Inner projections for two electrons on a 3-sphere

Two electrons on the surface of a 3-sphere in ℝ⁴ have H = −½(∇₁² + ∇₂²) + V, with V = 0.8/r along the chord r, for unit radius. For a radius of 0.8 bohr the energy is E/0.64 hartree. E is the lowest level of symmetry ³Dᵉ, whose states are functions of r times x₁y₁ − x₂y₂.

Bounds are rounded outwards (lower ones down, upper ones up). Gaps come from the printed numbers.

Write the state as f(r) times the free state with orbital momenta 0 and 2. On f, H = 4 + K + V, and means ⟨…⟩ have the weight r⁴(4 − r²)^(3/2) on [0, 2]. Here Krᵏ = ¼k(k + 8) rᵏ − k(k + 3) rᵏ⁻², so Kr = −4/r + (9/4)r and Kr² = −10 + 5r². Its levels are 0, 5, 12, … ⟨Krᵏ⟩ = 0 and ⟨r⟩ = μ = (4096/945)/π ≈ 1.379680 give ⟨r⁻¹⟩ = (9/16)μ, ⟨r²⟩ = 2, ⟨r³⟩ = (24/11)μ, ⟨r⁴⟩ = 14/3 and ⟨r⁵⟩ = (768/143)μ.

Schwarz's inequality gives V ≥ |g⟩⟨g|/⟨g²/V⟩ for any g. Choosing g = (K − ε)f makes this weaker repulsion solvable: it lifts as many of K's levels above ε as the quadratic form G = ⟨fg⟩ + ⟨g²/V⟩ has negative directions. Try f = 1 + (1/5)r, with Kf = −(4/5)/r + (9/20)r and 1/V = r/0.8:
⟨f²⟩ = ⟨1 + (2/5)r + (1/25)r²⟩ = 1 + (2/5)μ + 2/25 = 27/25 + (2/5)μ
⟨f Kf⟩ = ⟨−(4/5)/r − 4/25 + (9/20)r + (9/100)r²⟩ = −(9/20)μ − 4/25 + (9/20)μ + 9/50 = 1/50
⟨rf²⟩ = ⟨r + (2/5)r² + (1/25)r³⟩ = μ + 4/5 + (24/275)μ = 4/5 + (299/275)μ
⟨rf Kf⟩ = ⟨−4/5 − (4/25)r + (9/20)r² + (9/100)r³⟩ = −4/5 − (4/25)μ + 9/10 + (54/275)μ = 1/10 + (2/55)μ
⟨r(Kf)²⟩ = ⟨(16/25)/r − (18/25)r + (81/400)r³⟩ = (9/25)μ − (18/25)μ + (243/550)μ = (9/110)μ.
So G ≈ 0.16110 − 2.0073ε + 2.8751ε², negative from 0.093 to 0.606. Hence E − 4 ≥ 0.605. This f has the exact cusp, so (K + V)f = 4/25 + (9/20)r, with mean 0.61586 and variance 0.00633. Temple's bound with the free level 5 is 0.614.

At ε = 0.614, one level must be lifted:
f = 1 + 0.17r − 0.017r²
g = −0.68/r − 0.444 + 0.27812r − 0.074562r²
⟨fg⟩ ≈ ⟨−0.68/r − 0.5596 + 0.2142r − 0.0197336r² − 0.01740358r³ + 0.001267554r⁴⟩ ≈ −0.877740
⟨g²/V⟩ ≈ ⟨0.578/r + 0.7548 − 0.226384r − 0.1819578r² + 0.17945224r³ − 0.051842959r⁴ + 0.0069493648r⁵⟩ ≈ 0.876864.
G ≈ −0.000876 < 0, so E − 4 ≥ 0.614. Bazley's projection on 1, 2, 4, 8 and 16 of K's eigenfunctions gives 0.579, 0.6072, 0.6135, 0.61452 and 0.614632.

Building f from the first n of 1, r, r², …, with Rayleigh–Ritz in the same, encloses E − 4. Gaps are relative to V's shift of this level, about 0.615.
n | lower | upper | gap | time
2 | 0.61407 | 0.61469 | 0.10% | 9 ms
3 | 0.614628 | 0.614644 | 0.0026% | 10 ms
4 | 0.61464260 | 0.61464308 | 7.8×10⁻⁵% | 10 ms
6 | 0.61464306362 | 0.61464306419 | 9.3×10⁻⁸% | 20 ms
So 4.61464306362 ≤ E ≤ 4.61464306419.